A correlation in the Ising antiferromagnet in a field on the prismatic pentagonal lattice

The infinite prismatic pentagonal lattice has sites A, B and C in each cell (x,y). The bonds are A–B, A–B(−1,0), A–C(0,−1), B–C, C–C(1,0) and their translates, where a bare letter means cell 0. Each site has a spin + or −, and δᵢⱼ is 1 for equal spins and 0 otherwise, while uᵢ is 1 for + and 0 for −. The Boltzmann weight has a factor (1/2)^δᵢⱼ for each bond and (3/2)^uᵢ for each site. Up to a shift of the energy's zero, that is H = −ΣJσᵢσⱼ − hΣσᵢ with βJ = −0.347 and βh = 0.203. Bound ⟨δᵢⱼ⟩ on sites B and C, averaged over the lattice's symmetries, in any periodic Gibbs state.

Bounds are rounded outwards (lower ones down, upper ones up), and the gaps between them come from the printed numbers.

Averaging over lattice symmetries keeps a state Gibbs. In a Gibbs state any finite set of free sites has Boltzmann probabilities given its boundary (the Dobrushin–Lanford–Ruelle equations), but the boundary's distribution is unknown. So any quantity's average lies between its least and greatest conditional mean, and terms that average to zero by symmetry may be added to it first. The tables give these conditional means, with one boundary state for each distinct row of means, and in each ⟨X⟩ is the wanted average.

Let site 0 = C be free, with the boundary 1 = A(0,1), 2 = B, 3 = C(1,0), 4 = C(−1,0). Take X = (δ₀₁ + δ₀₂)/2, Y = u₀ and V = (u₃ + u₄)/2. By symmetry ⟨Y⟩ = ⟨V⟩.
boundary | odds +:− | X | Y | V | X + (1/36)(Y − V) | X − (1/13)(Y − V)
++++ | 3:32 | 3/35 | 3/35 | 1 | 19/315 | 0.156
+++− | 3:8 | 3/11 | 3/11 | 1/2 | 0.266 | 0.290
++−− | 3:2 | 3/5 | 3/5 | 0 | 0.617 | 0.554
+−++ | 3:8 | 1/2 | 3/11 | 1 | 0.480 | 159/286
+−+− | 3:2 | 1/2 | 3/5 | 1/2 | 0.503 | 0.492
+−−− | 6:1 | 1/2 | 6/7 | 0 | 0.524 | 0.434
−−++ | 3:2 | 2/5 | 3/5 | 1 | 0.389 | 0.431
−−+− | 6:1 | 1/7 | 6/7 | 1/2 | 0.153 | 0.115
−−−− | 24:1 | 1/25 | 24/25 | 0 | 0.067 | −0.034
X + (1/36)(Y − V) is least at ++++, so ⟨X⟩ ≥ 19/315. X − (1/13)(Y − V) is greatest at +−++, so ⟨X⟩ ≤ 159/286.

Let site 0 = A be free, with the boundary 1 = B, 2 = B(−1,0), 3 = C(0,−1). Take X = δ₀₃, Y = u₀ and V = (u₁ + u₂)/2. By symmetry ⟨Y⟩ = ⟨V⟩.
boundary | odds +:− | X | Y | V | X + (1/21)(Y − V) | X − (1/7)(Y − V)
+++ | 3:16 | 3/19 | 3/19 | 1 | 47/399 | 0.278
++− | 3:4 | 4/7 | 3/7 | 1 | 0.544 | 32/49
+−+ | 3:4 | 3/7 | 3/7 | 1/2 | 0.425 | 0.439
+−− | 3:1 | 1/4 | 3/4 | 1/2 | 0.262 | 0.214
−−+ | 3:1 | 3/4 | 3/4 | 0 | 0.786 | 0.643
−−− | 12:1 | 1/13 | 12/13 | 0 | 0.121 | −0.055
X + (1/21)(Y − V) is least at +++, so ⟨X⟩ ≥ 47/399. X − (1/7)(Y − V) is greatest at ++−, so ⟨X⟩ ≤ 32/49.

Let sites 0 = C(0,−1) and 1 = A be free, with the boundary 2 = B(0,−1), 3 = C(1,−1), 4 = C(−1,−1), 5 = B, 6 = B(−1,0). Take X = δ₀₁, Y = (δ₀₅ + δ₀₆)/2, V = (δ₃₅ + δ₄₆)/2 and W = δ₀₂. By symmetry ⟨Y⟩ = ⟨V⟩ and ⟨X⟩ = ⟨W⟩.
boundary | odds ++:+−:−+:−− | X | Y | V | W | X + (2/15)(Y − V) − (1/10)(X − W) | X + (1/8)(Y − V) − (3/14)(X − W)
+++++ | 9:48:96:128 | 137/281 | 57/281 | 1 | 57/281 | 0.353 | 0.327
++++− | 9:12:96:32 | 41/149 | 1/2 | 1/2 | 21/149 | 0.262 | 0.246
+++−− | 9:3:96:8 | 17/116 | 26/29 | 0 | 3/29 | 0.262 | 0.249
++−++ | 9:48:24:32 | 41/113 | 57/113 | 1/2 | 57/113 | 0.378 | 0.394
++−+− | 9:12:24:8 | 17/53 | 1/2 | 1 | 21/53 | 208/795 | 0.274
++−−+ | 9:12:24:8 | 17/53 | 1/2 | 0 | 21/53 | 0.395 | 0.399
++−−− | 9:3:24:2 | 11/38 | 13/19 | 1/2 | 6/19 | 0.317 | 0.318
+−−++ | 9:48:6:8 | 17/71 | 57/71 | 0 | 57/71 | 0.403 | 0.461
+−−+− | 9:12:6:2 | 11/29 | 1/2 | 1/2 | 21/29 | 0.414 | 0.453
+−−−− | 18:6:12:1 | 19/37 | 13/37 | 1 | 24/37 | 0.441 | 239/518
−++++ | 9:48:24:32 | 41/113 | 57/113 | 1 | 56/113 | 0.310 | 0.329
−+++− | 9:12:24:8 | 17/53 | 1/2 | 1/2 | 32/53 | 0.349 | 0.381
−++−− | 9:3:24:2 | 11/38 | 13/19 | 0 | 13/19 | 0.420 | 0.460
−+−++ | 9:48:6:8 | 17/71 | 57/71 | 1/2 | 14/71 | 0.276 | 0.268
−+−+− | 9:12:6:2 | 11/29 | 1/2 | 1 | 8/29 | 0.302 | 0.295
−+−−+ | 9:12:6:2 | 11/29 | 1/2 | 0 | 8/29 | 0.436 | 0.420
−+−−− | 18:6:12:1 | 19/37 | 13/37 | 1/2 | 13/37 | 0.477 | 0.460
−−−++ | 18:96:3:4 | 2/11 | 114/121 | 0 | 7/121 | 0.295 | 0.273
−−−+− | 18:24:3:1 | 19/46 | 1/2 | 1/2 | 2/23 | 0.380 | 0.343
−−−−− | 72:24:12:1 | 73/109 | 13/109 | 1 | 13/109 | 0.497 | 0.442
X + (2/15)(Y − V) − (1/10)(X − W) is least at ++−+−, so ⟨X⟩ ≥ 208/795. X + (1/8)(Y − V) − (3/14)(X − W) is greatest at +−−−−, so ⟨X⟩ ≤ 239/518.

Using every such identity gives a linear program for the boundary states' probabilities. Each row below adds one set of free sites, which replaces any that it contains. Gaps are relative to |⟨δᵢⱼ⟩ − 1/2|, the distance from random states, which is 0.153 at the last row's midpoint.
region added | unknowns | ⟨δᵢⱼ⟩ ≥ | ⟨δᵢⱼ⟩ ≤ | gap | time
each single site | 15 | 0.119 | 0.511 | 256% | 0.01 s
B(−1,0), A | 19 | 0.260 | 0.421 | 105% | 0.01 s
C(0,−1), A | 30 | 0.290 | 0.412 | 80% | 0.02 s
C, C(1,0) | 54 | 0.293 | 0.412 | 78% | 0.02 s
A, B, A(1,0) | 64 | 0.310 | 0.386 | 50% | 0.03 s
B(0,−1), C(0,−1), A | 68 | 0.314 | 0.380 | 43% | 0.03 s
C(0,−1), A, B, A(1,0) | 112 | 0.328 | 0.367 | 25% | 0.05 s
C(0,−1), C(1,−1), A, B, A(1,0) | 96 | 0.329 | 0.365 | 24% | 0.04 s
C(1,−1), A, B, A(1,0), B(1,0), A(2,0) | 168 | 0.332 | 0.362 | 20% | 0.1 s
B(0,−1), C(0,−1), A(1,−1), B(1,−1), C(1,−1), A, A(1,0) | 216 | 0.337 | 0.358 | 14% | 0.4 s

In row 9, the range is [0.240, 0.514] from one region and its own symmetries alone, [0.300, 0.391] with identities between single sites and [0.331, 0.364] with those between pairs. With the weight (1/2)^(δᵢⱼ) changed to w^(δᵢⱼ), row 9 gives [0.185, 0.290] at w = 1/5, [0.253, 0.316] at w = 1/3, [0.405, 0.415] at w = 2/3 and [0.455, 0.458] at w = 4/5.